Size consistency of a 2-RDM bound: 4 electrons in 4 orbitals of cyclopropenone with its O–C2 bond stretched to 1.80 Å, far from one C–N π bond and one lone pair of the cyanate ion with its N–C–O angle at 155°

A. Cyclopropenone (C₃H₂O, SMILES O=C1C=C1, with its heavy atoms numbered from the left), with its O–C2 bond stretched from 1.19 to 1.80 Å. It lies in the yz plane. We keep 4 electrons in 4 localized RHF/6-31G orbitals, and freeze the other 24. Filled in the mean field: 1 = σ(O–C2), 2 = py(O). Empty: 3 = px(C2), 4 = σ*(O–C2).

B. The cyanate ion (CNO⁻, SMILES N#C[O-]), with its N–C–O angle set to 155°. Bond lengths in Å: N–C 1.17. We keep 4 electrons in 3 localized RHF/6-31G* orbitals, and freeze the other 18. Filled in the mean field: 5 = sp(N), 6 = π(N–C). Empty: 7 = π*(N–C).

H = Σ h_pq E_pq + ½ Σ (pq|rs)(E_pq E_rs − δ_qr E_ps), where E_pq = a_p†a_q + b_p†b_q, and a and b annihilate up and down electrons. Our bounds are for this finite model, defined by these rounded integrals, with h_pq = h_qp, (pq|rs) = (qp|rs) = (rs|pq) and all others zero. All energies are in millihartree.
h11 = −2044, h22 = −2006, h33 = −1253, h44 = −1862, h55 = −2023, h66 = −1683, h77 = −1095, h14 = −217, h56 = −13, h57 = 5, h67 = −309
(11|11) = 607, (11|22) = 421, (11|33) = 470, (11|44) = 517, (22|22) = 762, (22|33) = 270, (22|44) = 638, (33|33) = 520, (33|44) = 355, (44|44) = 689, (55|55) = 739, (55|66) = 492, (55|77) = 448, (66|66) = 537, (66|77) = 502, (77|77) = 532
(12|12) = 14, (13|13) = 58, (14|14) = 140, (23|23) = 2, (24|24) = 32, (34|34) = 20, (56|56) = 45, (57|57) = 46, (67|67) = 135
(11|14) = −70, (22|14) = 152, (33|14) = −105, (44|14) = 108, (55|56) = −2, (55|57) = −4, (55|67) = 153, (66|56) = 3, (66|57) = 2, (66|67) = 46, (77|57) = −2, (77|67) = −10
(12|24) = 17, (13|34) = −31, (56|57) = 42, (56|67) = 4, (57|67) = 5

A and B are so far apart that they don't interact, but we treat them as one system, so N = 8. Does the error of a lower bound add over the two, and how cheaply can we bound the energy E of the lowest singlet to within 0.4, using no density matrix that covers a whole molecule? The variational 2-RDM (two-electron reduced density matrix) lower bound, or bootstrap, is a semidefinite program. Its unknowns are the one- and two-body moments (expectation values), and it minimizes ⟨H⟩ under conditions that the true state meets. The moments that it finds, the minimizer, need not be those of any state. They can be taken real, and averaged over spin rotations, the changes of orbitals' signs that leave H unchanged and a common phase of A's orbitals. We start with the sum rules ⟨N⟩ = 8, ⟨E_pq N⟩ = 8⟨E_pq⟩ and ⟨S²⟩ = 0, and with ⟨O†O⟩ ≥ 0 for every O that removes two electrons (the P condition), adds two (Q) or moves one (G). At each step we try further conditions, going on to larger ones, up to a limit, if none gains much. We shortlist them by their results, and from that list keep the cheapest that meets the target, or else the cheapest that gains at least half as much as the best.

For orbital 1, say, α1 = a1†a1, β1 = b1†b1, α1′ = 1 − α1, n1 = E11, m1 = 2 − n1, S1 is its spin, and z1, s1 and d1 project on zero, single and double occupation. A configuration lists the number of electrons in each orbital. The upper bound comes from a trial state, here the lowest singlet eigenvector, at −9374.150. Its main configurations, with their weights rounded down, are 2200220 95.8%, 2200202 1.7%, 0202220 1.2%, 2002220 0.64%, 0220220 0.32%, 1201220 0.12%. Numbers are computed in floating point unless they are called proved. Proved bounds are rounded outwards. Unproved energies and gains can be off by 1 in their last digit, as we round them so that they add up. Working uses the printed numbers, an expectation value given without working uses the unrounded moments, and a 0 may be a small number rounded.

The best way to share the electrons is A with 4 electrons and spin 0, at −5096.797, and B with 4 electrons and spin 0, at −4277.353. On each alone, P, Q and G leave gaps of 5.513 and 0.000, which add up to 5.513. H has no terms that link A and B, so equally good minimizers can differ in the moments that do, and a difference or violation there may cost no energy.

Step 1. P, Q and G give −9380.786, which leaves a gap of 6.636. We show a few of the moments, rounded, in units of 10⁻⁴. We mostly pick ones that differ a lot from the trial state's, or that a test below depends on.
moment | meaning | trial state | minimizer
n3 | electrons in px(C2) of A | 68 | 591
m1m2 | holes in σ(O–C2) of A times holes in py(O) of A | 2 | 648
m5n7 | holes in sp(N) of B times electrons in π*(N–C) of B | 29 | 83
m6n7 | holes in π(N–C) of B times electrons in π*(N–C) of B | 707 | 759
S2·S3 | spin correlation of py(O) of A and px(C2) of A | 0 | −288
E21² | a pair from σ(O–C2) of A to py(O) of A | 178 | 188
E41² | a pair from σ(O–C2) of A to σ*(O–C2) of A | −2203 | −2863
Against the trial state, the minimizer changes the terms of H that move no electrons by +13.04. Among the others, it saves most on moving a pair from σ(O–C2) of A to σ*(O–C2) of A (−9.24), then an electron from σ(O–C2) of A to σ*(O–C2) of A (−8.43).
With K = n3 + n4 + n7 electrons excited, ⟨K(K − 1)⟩/⟨K⟩ would be 1 for double excitations alone. It is 1.03 in the trial state and 2.54 in the minimizer, whose excitations come in larger bunches.

From the trial state to the minimizer, A's mean number of electrons goes 4.0000 → 4.0166, its variance 0.0000 → 0.0012 and its squared spin 0.0000 → 0.0123. A's energy changes by −7.0463, and B's by +0.4107.

To find the numbered tests, we scan thousands of simple inequalities at the minimizer, and pick a few that it breaks, favouring short ones with a large estimated gain.

(1) An odd number of electrons in sp(N) of B and π*(N–C) of B leaves a net spin. With Y = m5 + 2 m6 − n7 − 1 and T = S5 − S7, Y + 2Tz is odd, so its square is at least 1, and averaging over rotations gives 3Y² + 4T² ≥ 3.
⟨Y²⟩ = ⟨1 − m5 + 3 n7 + 2 z5 + 8 z6 + 2 d7 + 4 m5m6 − 2 m5n7 − 4 m6n7⟩ = 10000 − 51 + 3(382) + 2(15) + 8(174) + 2(189) + 4(6) − 2(83) − 4(759) = 9717
⟨T²⟩ = ⟨¾ s5 + ¾ s7 − 2 S5·S7⟩ = ¾(21) + ¾(5) − 2(0) = 19.5
⟨3Y² + 4T² − 3⟩ = 3(9717) + 4(19.5) − 30000 = −771, which is impossible. The trial state gives 1.4.

(2) An orbital that is empty or doubly occupied acts as a spin ½ (Anderson's pseudospin), which adding a pair flips. W = ¼[(n1 − 1)(n2 − 1) + (E12² + E21²)] is a product of the pseudospins of σ(O–C2) of A and py(O) of A. It is ¼ or −¾ if neither is singly occupied, and otherwise 0. So W ≤ ¼(1 − s2).
⟨¼(1 − s2) − W⟩ = ⟨¼ m1 + ½ z2 − ¼ m1m2 − ½ E21²⟩ = ¼(558) + ½(59) − ¼(648) − ½(188) = −87, which is impossible. The trial state gives 26.

Erdahl's T1 condition is ⟨O†O + OO†⟩ ≥ 0 for any sum O of products of three annihilators. The three-body terms cancel. T2 is like T1, but for products of a creator followed by two annihilators. T2′ extends T2 by letting each of its two squares add its own single annihilators, on any of the same orbitals, to O. Braces limit O to some orbitals. Three sets in braces give the orbitals for each of O's three factors. Doublet or quartet limits O to that spin. We can ask that a few orbitals have a positive reduced density matrix, with only the electron numbers and spins that the other orbitals can complete. Its higher moments are new unknowns, shared with any other condition on those orbitals.
A condition's cost is its number of Lagrange multipliers: one for an equation or inequality, and r(r + 1)/2 for each spin block with r rows, which makes 3724 for P, Q and G. Its least eigenvalue is that of its matrix at the current minimizer, in the moments' units, with a row for each distinct product of operators. Its gain is the rise in the bound when we add it and solve again. A density matrix has a row for each allowed state. Higher moments are chosen to make the least eigenvalue as large as possible, even where kept conditions share them.
We usually include T1 or T2 on one whole molecule, drawn at random. To search for good orbitals for another condition, we estimate the gains of many choices, solve with up to three of the most promising, and list the best. Other candidates may just take the orbitals of a numbered test. In all we solve with 18 conditions, and list 10.
condition | cost | least eigenvalue | gain
(1) alone | 1 | – | 0.450
density matrix of {1,2} | 15 | −43 | 1.039
(2) for every choice of orbitals | 42 | – | 0.906
quartet T2 on {1,4}†{1,3,4}{2,3,4} | 78 | −87 | 2.726
density matrix of {1,3,4} | 105 | −16 | 5.975
(1) for every choice of orbitals | 105 | – | 0.600
T2′ on {1,4}†{2}{1,4} | 115 | −116 | 2.752
T1 on {1,2,3,4} | 220 | −153 | 5.480
T2 on {1,2,4} | 423 | −188 | 3.453
T2 on {1,2,3,4} | 2380 | −262 | 5.883
We keep the density matrix of {1,3,4}, and the gap falls to 0.661.

Step 2. The unit is now 10⁻⁵.
moment | meaning | trial state | minimizer
m1n7 | holes in σ(O–C2) of A times electrons in π*(N–C) of B | 122 | 2229
m2n4 | holes in py(O) of A times electrons in σ*(O–C2) of A | 2654 | 3362
m6n7 | holes in π(N–C) of B times electrons in π*(N–C) of B | 7069 | 7156
n4n7 | electrons in σ*(O–C2) of A times electrons in π*(N–C) of B | 146 | 2573
E41 | an electron from σ(O–C2) of A to σ*(O–C2) of A | 4373 | 4557
⟨K(K − 1)⟩/⟨K⟩ is 1.81, against 1.03 in the trial state.

A's mean number of electrons goes 4.0000 → 4.0024, its variance 0.0000 → 0.0013 and its squared spin 0.0000 → 0.0020. A's energy changes by −0.852, and B's by +0.191.

(3) This tests the amplitude for moving a pair from σ(O–C2) of A to σ*(O–C2) of A with the T1 operators u = a2a4b4 and v = a1b1a2, writing (u,v) for ⟨u†v + vu†⟩.
(u,u) = ⟨α2α4β4 + α2′α4′β4′⟩ = ⟨½ m2 + d4 − ½ m2n4⟩ = ½(1723) + 1966 − ½(3362) = 1146.5
(v,v) = ⟨α1β1α2 + α1′β1′α2′⟩ = ⟨1 − m1 − ½ m2 + z1 + ½ m1m2⟩ = 100000 − 3593 − ½(1723) + 1674 + ½(613) = 97526
(u,v) = ⟨a4†b4†b1a1⟩ = ⟨½ E41²⟩ = ½(−22619) = −11309.5
For O = 9u + v, (O,O) = 81(1146.5) + 97526 + 18(−11309.5) = −13178.5, which is impossible. The trial state gives 118.

(4) X = m5 + m6 − n7, or 4 less the electrons in molecule B, takes integer values, so X² ≥ X.
⟨X⟩ = ⟨m5 + m6 − n7⟩ = 230 + 3723 − 3713 = 240
⟨X²⟩ = ⟨m5 + m6 + n7 + 2 z5 + 2 z6 + 2 d7 + 2 m5m6 − 2 m5n7 − 2 m6n7⟩ = 230 + 3723 + 3713 + 2(79) + 2(1761) + 2(1832) + 2(73) − 2(357) − 2(7156) = 130
⟨½X(X − 1)⟩ = ½(130) − ½(240) = −55, which is impossible. The trial state gives 0.

(5) An odd number of electrons in σ*(O–C2) of A, sp(N) of B, π(N–C) of B and π*(N–C) of B leaves a net spin. With Y = n4 + m5 + m6 − n7 − 1 and T = S4 − S5 − S6 − S7, Y + 2Tz is odd, so 3Y² + 4T² ≥ 3.
⟨Y²⟩ = ⟨1 − n4 − m5 − m6 + 3 n7 + 2 d4 + 2 z5 + 2 z6 + 2 d7 + 2 n4m5 + 2 n4m6 − 2 n4n7 + 2 m5m6 − 2 m5n7 − 2 m6n7⟩ = 100000 − 4176 − 230 − 3723 + 3(3713) + 2(1966) + 2(79) + 2(1761) + 2(1832) + 2(145) + 2(1827) − 2(2573) + 2(73) − 2(357) − 2(7156) = 98204
⟨T²⟩ = ⟨¾ s4 + ¾ s5 + ¾ s6 + ¾ s7 − 2 S4·S5 − 2 S4·S6 − 2 S4·S7 + 2 S5·S6 + 2 S5·S7 + 2 S6·S7⟩ = ¾(244) + ¾(72) + ¾(201) + ¾(49) − 2(−5) − 2(36) − 2(2) + 2(4) + 2(2) + 2(−26) = 318.5
⟨3Y² + 4T² − 3⟩ = 3(98204) + 4(318.5) − 300000 = −4114, which is impossible. The trial state gives 0.

We solve with 18 conditions, and list 11.
condition | cost | least eigenvalue | gain
(4) alone | 1 | – | 0.010
(5) alone | 1 | – | 0.092
(4) for every choice of orbitals | 35 | – | 0.010
T1 on {1,2,4} | 37 | −196 | 0.532
density matrix of {1,2,4} | 105 | −19 | 0.614
(3) for every choice of orbitals | 210 | – | 0.251
T1 on {1,2,3,4} | 220 | −196 | 0.539
T2 on {1,2,4} | 423 | −167 | 0.301
quartet T2 on {1,4}†{1,3,4,6,7}{2,3,4,6,7} | 465 | −148 | 0.293
T2′ on {1,2,4}†{1,4}{1,2,4} | 510 | −266 | 0.490
T2 on {1,2,3,4} | 2380 | −219 | 0.347
We keep T1 on {1,2,4}, and the gap falls to 0.129.

In place of our additions, the density matrices of {1,2,3,4} and {5,6,7} would treat each molecule exactly, cost 1007 and leave 0.000. Since H conserves A's number of electrons, we could also fix it with further sum rules, and take the least of the bounds for all possible numbers. For those nearest the trial state's, P, Q and G alone then give −8399.953 for 3, −9379.749 for 4 and −9030.511 for 5.

Our two additions cost 142, and meet the target. Leaving out each addition in turn would lose 4.198 and 0.532. For comparison, P, Q and G would leave 0.556 with all of T1 at a cost of 6958, or 0.000 with all of T2′ at a cost of 74781.

For the conditions that we kept, the Lagrange multipliers write H as a constant plus terms with nonnegative expectation values (a sum-of-squares certificate, too long to print). Rounding them and the trial state, checking in exact arithmetic and rounding the result outwards proves −9374.279 ≤ E ≤ −9374.149.
Evaluating the certificate in the trial state shows where the remaining gap is, rounded so as to add up: 0.044 in P, 0.005 in Q, 0.078 in G and 0.002 in the density matrix of {1,3,4}. The other condition has under 0.001.